Frustrating spins 1/2 on a 10-site fragment of the face-centred cubic lattice

All 10 sites have spin s = 1/2. H = Σ J Sᵢ·Sⱼ over 20 bonds:
J = 4 on 1–2, 1–4, 2–5, 4–5, 6–9, 9–10
J = 3 on 3–4, 3–6, 4–7, 4–8, 6–7, 7–10, 8–10
J = x on 1–3, 1–5, 3–7, 3–8, 5–8, 6–10, 7–8
As x rises from 0, bound the first point x* at which the ground state's total spin changes.

Bounds are rounded outwards (lower ones down, upper ones up), and the intercepts and slopes of the states' lines are rounded up. Percentages come from the printed bounds.

Write H = A + xB. For x ≤ 0, Lieb–Mattis applies to the sublattices {1,3,5,7,8,9} and {2,4,6,10}, of spins 6×1/2 = 3 and 4×1/2 = 2, so S = 1. Let E be the lowest energy with S = 1, and F that of the other 5 sectors. Certified diagonalization (<0.1 s) gives, at x = 0:
S | multiplets | energy ≥ | slope ⟨B⟩ ≤
0 | 42 | −15.522 | −0.289
1 | 90 | −17.650 | 1.505
2 | 75 | −13.266 | 1.628
3 | 35 | −7.715 | 1.697
4 | 9 | 0.264 | 1.735
The one sector left out has energy ≥ 11.249.

Split B into solvable pieces, with S(…) summing spins:
  0.5 S₁·S(3,5) ≥ −0.5×(1/2)×(1 + 1) = −0.5; likewise S₅·S(1,8)
  0.5 S(3,7,8)² ≥ 0.5×(1/2)×(3/2) = 0.375
  0.5 S₁·S₃ ≥ −0.5×(1/2)×(1/2 + 1) = −0.375; likewise S₅·S₈
  S₆·S₁₀ ≥ −(1/2)×(1/2 + 1) = −0.75
Pairs in several pieces get their full J: 2×0.5 = 1 on 1–3, 1–5 (and pairs equivalent by symmetry). Subtract the squares' s(s+1) terms, 1.5×0.75 = 1.125. So B ≥ −2×0.5 + 0.375 − 2×0.375 − 0.75 − 1.125 = −3.25. By Weyl, F ≥ −15.522 − 3.25x while E's state at x = 0 gives E ≤ −17.649 + 1.505x, so x* ≥ 2.127/4.755 ≥ 0.447.

E and F are concave, so they lie above their chords and below their states' lines ⟨A⟩ + x⟨B⟩. The spin holds while one of E's lines is under F's chords, and has changed once one of F's lines is under E's chords. A coarse scan first finds the spin changed at x = 1.5, so start there.
x = 1.5: E ≥ −15.555 with line −17.395 + 1.228x, and F ≥ −16.085 (S = 0) with line −15.403 − 0.453x.
  −17.395 + 1.228x minus F's chord is −1.873 at 0 and 0.532 at 1.5, so x* ≥ 1.5×1.873/2.405 ≥ 1.168.
  −15.403 − 0.453x minus E's chord is 2.247 at 0 and −0.5275 at 1.5, so x* ≤ 1.5×2.247/2.7745 ≤ 1.215.
x = 1.2: E ≥ −15.938 with line −17.519 + 1.319x, and F ≥ −15.954 (S = 0) with line −15.443 − 0.424x.
  −17.519 + 1.319x minus F's chord is −1.997 at 0 and 0.0178 at 1.2, so x* ≥ 1.2×1.997/2.0148 ≥ 1.1893.
  −15.443 − 0.424x minus E's chord is 2.207 at 0 and −0.0138 at 1.2, so x* ≤ 1.2×2.207/2.2208 ≤ 1.1926.

So 1.1893 ≤ x* ≤ 1.1926. The width is 0.28% of the lower end, and Weyl's bound reached 38% of that end. To first order in x, S = 0 would cross at (−15.522 + 17.65)/(1.505 + 0.289) ≈ 1.19. Classical spins start to cant near 1.14. Further diagonalization finds a ground state with S = 0 at x = 1.2, 1.5, 3, 4.5, 6, 9 and 15; S = 1 at x = 30.